Spin conditions in density-matrix bounds: GeF at 2.6 Å, (11e, 8o)

The bond is stretched from 1.76 to 2.6 Å. H is the Coulomb Hamiltonian of 11 electrons in the 8 natural orbitals of a ²B₁ CASSCF/cc-pVDZ solution, with 15 inner orbitals (8 a₁, 1 a₂, 3 b₁, 3 b₂) kept full. This finite model is defined by its integrals in double precision, and its lower bounds say nothing about the continuum.

Orbitals (C2v labels; main atomic weights; outer means beyond the valence shells):
1 (a₁): F 2sσ
2 (a₁): Ge 4sσ
3 (b₁), 4 (b₂): F 2pπ
5 (a₁): σ; F 2p 79%, Ge 4p 21%
6 (b₁): Ge 4pπ
7 (a₁): σ*; Ge 4p 66%, F 2p 19%, non-valence 13%
8 (b₂): outer F pπ

The determinant Φ with occupations |22222100⟩ and unpaired spins up lies at −2174.6563 hartree. E is H's lowest doublet eigenvalue, in millihartree (mEh) from there, and −E will be called the correlation energy. How much does each way of imposing the spin tighten the lower bound, and can the bounds order the doublet and the quartet of this H?

Energy bounds are rounded outwards (lower ones down, upper ones up). The gaps and percentages that follow come from the printed numbers.

⟨H⟩ is linear in the one- and two-electron density matrices (the moments), so its minimum under conditions that every state obeys is a lower bound, here certified in interval arithmetic. The minimizing moments are called the optimum. With annihilators a, occupations n = a†a and their total N, ⟨B†B⟩ ≥ 0 for any linear combination B of monomials aa (D), a†a† (Q) or a†a (G). For aaa (T1) or a†aa (T2), the three-electron terms cancel in ⟨B†B + BB†⟩ ≥ 0. T2′ is ⟨B†B + CC†⟩ ≥ 0, where C is of type a†aa and B adds single annihilators to it.

Full CI (252 ²B₁ functions) gives a state Ψ with the leading weights |22222100⟩ 0.950, |22220120⟩ 0.031, |22211111⟩ 0.0092, |22202102⟩ 0.0032, |22121210⟩ 0.0024, |22221110⟩ 0.0013 and occupations 2.000, 1.998, 1.996, 1.983, 1.923, 1.003, 0.079, 0.017. Ψ proves E ≤ −75.935 and is numerically exact, so a lower bound's gap to that is its own slack. The lowest quartet (⁴B₁, led by |22221110⟩ 0.981, |12222110⟩ 0.0053) is at most 167.021 and the lowest sextet (⁶B₁, led by |22211111⟩ 0.982, |22111211⟩ 0.0080) is at most 1236.3.

With only ⟨X(N − 11)⟩ = 0, for X = 1 or a†a, every spin is admitted. ⟨X(S_z − 1/2)⟩ = 0 admits every S ≥ 1/2. ⟨S²⟩ = 3/4 can also be put on spin-averaged moments. One can also fix ⟨S²⟩ together with any S_z of the doublet. In the top component, S_z = 1/2, which is Ψ's and has 6 ↑ and 5 ↓ electrons, ⟨S₋S₊⟩ = 3/4 − 1/2×3/2 = 0, so ⟨XS₊⟩ = 0 as well.

Lower bounds on E, with gaps over the correlation energy:
imposed | moments | DQG | DQG+T1 | DQG+T1+T2′ | seconds | ⟨S²⟩ at DQG
no spin | 352 | −81.03 (6.7%) | −78.96 (4.0%) | −76.176 (0.32%) | 0.4/0.8/4.9 | 0.77
S², averaged | 352 | −81.01 (6.7%) | −78.86 (3.9%) | −76.176 (0.32%) | 0.4/0.7/3.6 | 0.75
S_z = 1/2 alone | 876 | −79.15 (4.2%) | −78.01 (2.7%) | −76.037 (0.13%) | 1.2/2.5/14 | 0.75
S², S_z = 1/2, S₊ | 876 | −79.12 (4.2%) | −78.00 (2.7%) | −76.033 (0.13%) | 1.0/1.9/15 | 0.75

The top component closes 37% of the averaged DQG gap.

Even in the top component, the DQG optimum violates T1, for example on orbitals 4 [F 2pπ], 5 [σ] and 8 [outer F pπ]. For B = a₈↓a₅↓a₄↓ (braces are anticommutators), {B†, B} = n₄↓n₅↓n₈↓ + (1−n₄↓)(1−n₅↓)(1−n₈↓) = 1 − n₄↓ − n₅↓ − n₈↓ + n₄↓n₅↓ + n₄↓n₈↓ + n₅↓n₈↓ has the mean 0.0001 in Ψ, but −0.0008 in that optimum. Alone, this inequality gives E ≥ −79.08, closing 1.3% of the gap.

There too, the DQG optimum violates T2, for example on orbitals 4 [F 2pπ], 7 [σ*] and 8 [outer F pπ]. Take B₁ = a†₇↑a₈↓a₄↑ and B₂ = a†₇↓a₈↓a₄↓.
rounded mean of | Ψ | DQG
{B₁†, B₁} = n₄↑(1−n₇↑)n₈↓ + (1−n₄↑)n₇↑(1−n₈↓) = n₇↑ − n₄↑n₇↑ + n₄↑n₈↓ − n₇↑n₈↓ | 0.0040 | 0.0036
{B₂†, B₂} = n₄↓(1−n₇↓)n₈↓ + (1−n₄↓)n₇↓(1−n₈↓) | 0.0005 | −0.0004
{B₁†, B₂} = −[n₈↓ + (1−n₈↓)]a†₄↑a†₇↓a₇↑a₄↓ = −a†₄↑a†₇↓a₇↑a₄↓ | −0.0009 | −0.0024
The last column's −0.0004 for B₂ is already impossible, and the cross term makes it worse. For B = B₁ + 2B₂, ⟨B†B + BB†⟩ = 0.0036 − 4×0.0004 − 4×0.0024 = −0.0076, against 0.0024 in Ψ. Alone, this 2×2 block gives E ≥ −79.00, closing 3.8% of the gap.

With averaged moments, the DQG optimum violates T1, for example on orbitals 6 [Ge 4pπ] and 7 [σ*]. For B = a₇↑a₆↓a₆↑, {B†, B} = n₆↑n₆↓n₇↑ + (1−n₆↑)(1−n₆↓)(1−n₇↑) = 1 − n₆↑ − n₆↓ − n₇↑ + n₆↑n₆↓ + n₆↑n₇↑ + n₆↓n₇↑ has the mean 0.002 in the averaged Ψ, but −0.003 in that optimum.

The quartet is bounded with averaged moments and ⟨S²⟩ = 15/4. With the top component's bounds and the two trial energies, that encloses its height above the doublet.
conditions | quartet ≥ | at least | at most
DQG | 161.86 | 161.86 − (−75.935) = 237.795 | 167.021 − (−79.12) = 246.141
DQG+T1 | 164.91 | 164.91 − (−75.935) = 240.845 | 167.021 − (−78.00) = 245.021
DQG+T1+T2′ | 166.776 | 166.776 − (−75.935) = 242.711 | 167.021 − (−76.033) = 243.054
DQG proves that the doublet is the lower of the two in these orbitals, and the last rung pins the splitting to a width of 0.343, or 0.14% of the trial energies' difference.